Lehmann's and Ritz's bounds from two functions for a Coulomb-plus-quadratic potential in three dimensions

(a) A particle in three dimensions has H = −∇² + V with V = r²/5 − 10/r (ħ²/2m = 1). E₀ < E₁ < … are its levels among radial states. Enclose E₀ and E₁ with 2 × 2 matrices.
(b) E₀ < E₁ < … are its levels with angular momentum ℓ = 1. The rest is as in (a).
(c) E₀ < E₁ < … are its levels with angular momentum ℓ = 2. The rest is as in (a).

Bounds, including those on roots, are rounded outwards (lower ones down, upper ones up). Percentage gaps come from the rounded numbers as printed.

(a) Here ∇²ψ = ψ″ + 2ψ′/r, with weight r².

The Coulomb potential V₀ = −12/r has levels eₙ = −36/(n + 1)². Since
  r(V − V₀ − 5/3) = r³/5 − 5r/3 + 2 = (r − 5/3)²(r/5 + 2/3) + 4/27 ≥ 0
min–max gives E₂ ≥ −4 + 5/3 = −7/3.

Put K = H + 7/3, and take χ₁ = φ = e^(−3r) and χ₂ = rφ. Then Kχ₁ = (r²/5 − 20/3 − 4/r)φ and Kχ₂ = (r³/5 − 20r/3 + 2 − 2/r)φ. Averaging over the normalized φ², ⟨rⁿ⁺¹⟩/⟨rⁿ⟩ = (n + 3)/6, so ⟨1/r²⟩ = 18, ⟨1/r⟩ = 3, ⟨r⟩ = 1/2, ⟨r²⟩ = 1/3, ⟨r³⟩ = 5/18, ⟨r⁴⟩ = 5/18, ⟨r⁵⟩ = 35/108 and ⟨r⁶⟩ = 35/81. Then
  A₁₁ = (χ₁, Kχ₁) = ⟨r²/5 − 20/3 − 4/r⟩ = 1/15 − 20/3 − 12 = −93/5
  A₁₂ = (χ₁, Kχ₂) = ⟨r³/5 − 20r/3 + 2 − 2/r⟩ = 1/18 − 10/3 + 2 − 6 = −131/18
  A₂₂ = (χ₂, Kχ₂) = ⟨r⁴/5 − 20r²/3 + 2r − 2⟩ = 1/18 − 20/9 + 1 − 2 = −19/6
  B₁₁ = (Kχ₁, Kχ₁) = ⟨r⁴/25 − 8r²/3 − 8r/5 + 400/9 + 160/(3r) + 16/r²⟩ = 1/90 − 8/9 − 4/5 + 400/9 + 160 + 288 = 14723/30
  B₁₂ = (Kχ₁, Kχ₂) = ⟨r⁵/25 − 8r³/3 − 2r²/5 + 1982r/45 + 40/3 + 16/(3r) + 8/r²⟩ = 7/540 − 20/27 − 2/15 + 991/45 + 40/3 + 16 + 144 = 35009/180
  B₂₂ = (Kχ₂, Kχ₂) = ⟨r⁶/25 − 8r⁴/3 + 4r³/5 + 1964r²/45 − 80r/3 + 92/3 − 8/r + 4/r²⟩ = 7/405 − 20/27 + 2/9 + 1964/135 − 40/3 + 92/3 − 24 + 72 = 32149/405
and the overlaps are S = [[1, 1/2], [1/2, 1/3]]. A is negative definite, with determinant 9613/1620.

Write E = −7/3 − s. Ritz's det(A + sS) = 0 is 135s² − 3384s + 9613 = 0, with roots of at least 21.8 and 3.26. Lehmann's det(B + sA) = 0 is 576780s² − 19400376s + 109747573 = 0, with roots of at most 26.44 and 7.2. The latter is Ritz's method for 1/K on the vectors Kχ, and gives lower bounds on E₀ and E₁, since K has no third negative level.

So −28.78 ≤ E₀ ≤ −24.13 and −9.54 ≤ E₁ ≤ −5.59, gaps of 24% and 21% of the numerical spacing. The uncertified numerical values are −24.976 and −5.930.

(b) Writing ψ = rYf(r), with Y a spherical harmonic, makes f a radial function in 5 dimensions, with ∇²f = f″ + 4f′/r and weight r⁴.

The Coulomb potential V₀ = −16/r has levels eₙ = −64/(n + 2)². Since
  r(V − V₀ − 29/8) = r³/5 − 29r/8 + 6 = (1/5)r(r − 5/2)² + (r − 39/16)² + 15/256 ≥ 0
min–max gives E₂ ≥ −4 + 29/8 = −3/8.

Put K = H + 3/8, and take χ₁ = φ = e^(−2r) and χ₂ = rφ. Then Kχ₁ = (r²/5 − 29/8 − 2/r)φ and Kχ₂ = (r³/5 − 29r/8 + 2 − 4/r)φ. Averaging over the normalized φ², ⟨rⁿ⁺¹⟩/⟨rⁿ⟩ = (n + 5)/4, so ⟨1/r²⟩ = 4/3, ⟨1/r⟩ = 1, ⟨r⟩ = 5/4, ⟨r²⟩ = 15/8, ⟨r³⟩ = 105/32, ⟨r⁴⟩ = 105/16, ⟨r⁵⟩ = 945/64 and ⟨r⁶⟩ = 4725/128. Then
  A₁₁ = (χ₁, Kχ₁) = ⟨r²/5 − 29/8 − 2/r⟩ = 3/8 − 29/8 − 2 = −21/4
  A₁₂ = (χ₁, Kχ₂) = ⟨r³/5 − 29r/8 + 2 − 4/r⟩ = 21/32 − 145/32 + 2 − 4 = −47/8
  A₂₂ = (χ₂, Kχ₂) = ⟨r⁴/5 − 29r²/8 + 2r − 4⟩ = 21/16 − 435/64 + 5/2 − 4 = −447/64
  B₁₁ = (Kχ₁, Kχ₁) = ⟨r⁴/25 − 29r²/20 − 4r/5 + 841/64 + 29/(2r) + 4/r²⟩ = 21/80 − 87/32 − 1 + 841/64 + 29/2 + 16/3 = 28337/960
  B₁₂ = (Kχ₁, Kχ₂) = ⟨r⁵/25 − 29r³/20 + 3949r/320 + 21/(2r) + 8/r²⟩ = 189/320 − 609/128 + 3949/256 + 21/2 + 32/3 = 124513/3840
  B₂₂ = (Kχ₂, Kχ₂) = ⟨r⁶/25 − 29r⁴/20 + 4r³/5 + 3693r²/320 − 29r/2 + 33 − 16/r + 16/r²⟩ = 189/128 − 609/64 + 21/8 + 11079/512 − 145/8 + 33 − 16 + 64/3 = 55961/1536
and the overlaps are S = [[1, 5/4], [5/4, 15/8]]. A is negative definite, with determinant 551/256.

Write E = −3/8 − s. Ritz's det(A + sS) = 0 is 80s² − 548s + 551 = 0, with roots of at least 5.625 and 1.224. Lehmann's det(B + sA) = 0 is 10579200s² − 80800400s + 118060467 = 0, with roots of at most 5.67 and 1.969.

So −6.045 ≤ E₀ ≤ −6.000 and −2.344 ≤ E₁ ≤ −1.599, gaps of 1.0% and 17% of the numerical spacing. The uncertified numerical values are −6.0214 and −1.6726.

(c) Writing ψ = r²Yf(r), with Y a spherical harmonic, makes f a radial function in 7 dimensions, with ∇²f = f″ + 6f′/r and weight r⁶.

The Coulomb potential V₀ = −18/r has levels eₙ = −81/(n + 3)². Since
  r(V − V₀ − 35/8) = r³/5 − 35r/8 + 8 = (1/5)r(r − 5/2)² + (r − 45/16)² + 23/256 ≥ 0
min–max gives E₂ ≥ −81/25 + 35/8 = 227/200 > 9/8.

Put K = H − 9/8, and take χ₁ = φ = √r·e^(−2r) and χ₂ = rφ. Then Kχ₁ = (r²/5 − 41/8 + 4/r − 11/(4r²))φ and Kχ₂ = (r³/5 − 41r/8 + 8 − 39/(4r))φ. Averaging over the normalized φ², ⟨rⁿ⁺¹⟩/⟨rⁿ⟩ = (n + 8)/4, so ⟨1/r⁴⟩ = 32/105, ⟨1/r³⟩ = 32/105, ⟨1/r²⟩ = 8/21, ⟨1/r⟩ = 4/7, ⟨r⟩ = 2, ⟨r²⟩ = 9/2, ⟨r³⟩ = 45/4, ⟨r⁴⟩ = 495/16, ⟨r⁵⟩ = 1485/16 and ⟨r⁶⟩ = 19305/64. Then
  A₁₁ = (χ₁, Kχ₁) = ⟨r²/5 − 41/8 + 4/r − 11/(4r²)⟩ = 9/10 − 41/8 + 16/7 − 22/21 = −2509/840
  A₁₂ = (χ₁, Kχ₂) = ⟨r³/5 − 41r/8 + 8 − 39/(4r)⟩ = 9/4 − 41/4 + 8 − 39/7 = −39/7
  A₂₂ = (χ₂, Kχ₂) = ⟨r⁴/5 − 41r²/8 + 8r − 39/4⟩ = 99/16 − 369/16 + 16 − 39/4 = −85/8
  B₁₁ = (Kχ₁, Kχ₁) = ⟨r⁴/25 − 41r²/20 + 8r/5 + 8053/320 − 41/r + 707/(16r²) − 22/r³ + 121/(16r⁴)⟩ = 99/80 − 369/40 + 16/5 + 8053/320 − 164/7 + 101/6 − 704/105 + 242/105 = 63053/6720
  B₁₂ = (Kχ₁, Kχ₂) = ⟨r⁵/25 − 41r³/20 + 12r²/5 + 1521r/64 − 123/2 + 1537/(16r) − 61/r² + 429/(16r³)⟩ = 297/80 − 369/16 + 54/5 + 1521/32 − 123/2 + 1537/28 − 488/21 + 286/35 = 58153/3360
  B₂₂ = (Kχ₂, Kχ₂) = ⟨r⁶/25 − 41r⁴/20 + 16r³/5 + 7157r²/320 − 82r + 2623/16 − 156/r + 1521/(16r²)⟩ = 3861/320 − 4059/64 + 36 + 64413/640 − 164 + 2623/16 − 624/7 + 507/14 = 28939/896
and the overlaps are S = [[1, 2], [2, 9/2]]. A is negative definite, with determinant 6539/9408.

Write E = 9/8 − s. Ritz's det(A + sS) = 0 is 23520s² − 83748s + 32695 = 0, with roots of at least 3.114 and 0.446. Lehmann's det(B + sA) = 0 is 62774400s² − 298935960s + 316190233 = 0, with roots of at most 3.177 and 1.586.

So −2.052 ≤ E₀ ≤ −1.989 and −0.461 ≤ E₁ ≤ 0.679, gaps of 2.4% and 44% of the numerical spacing. The uncertified numerical values are −1.9947 and 0.5776.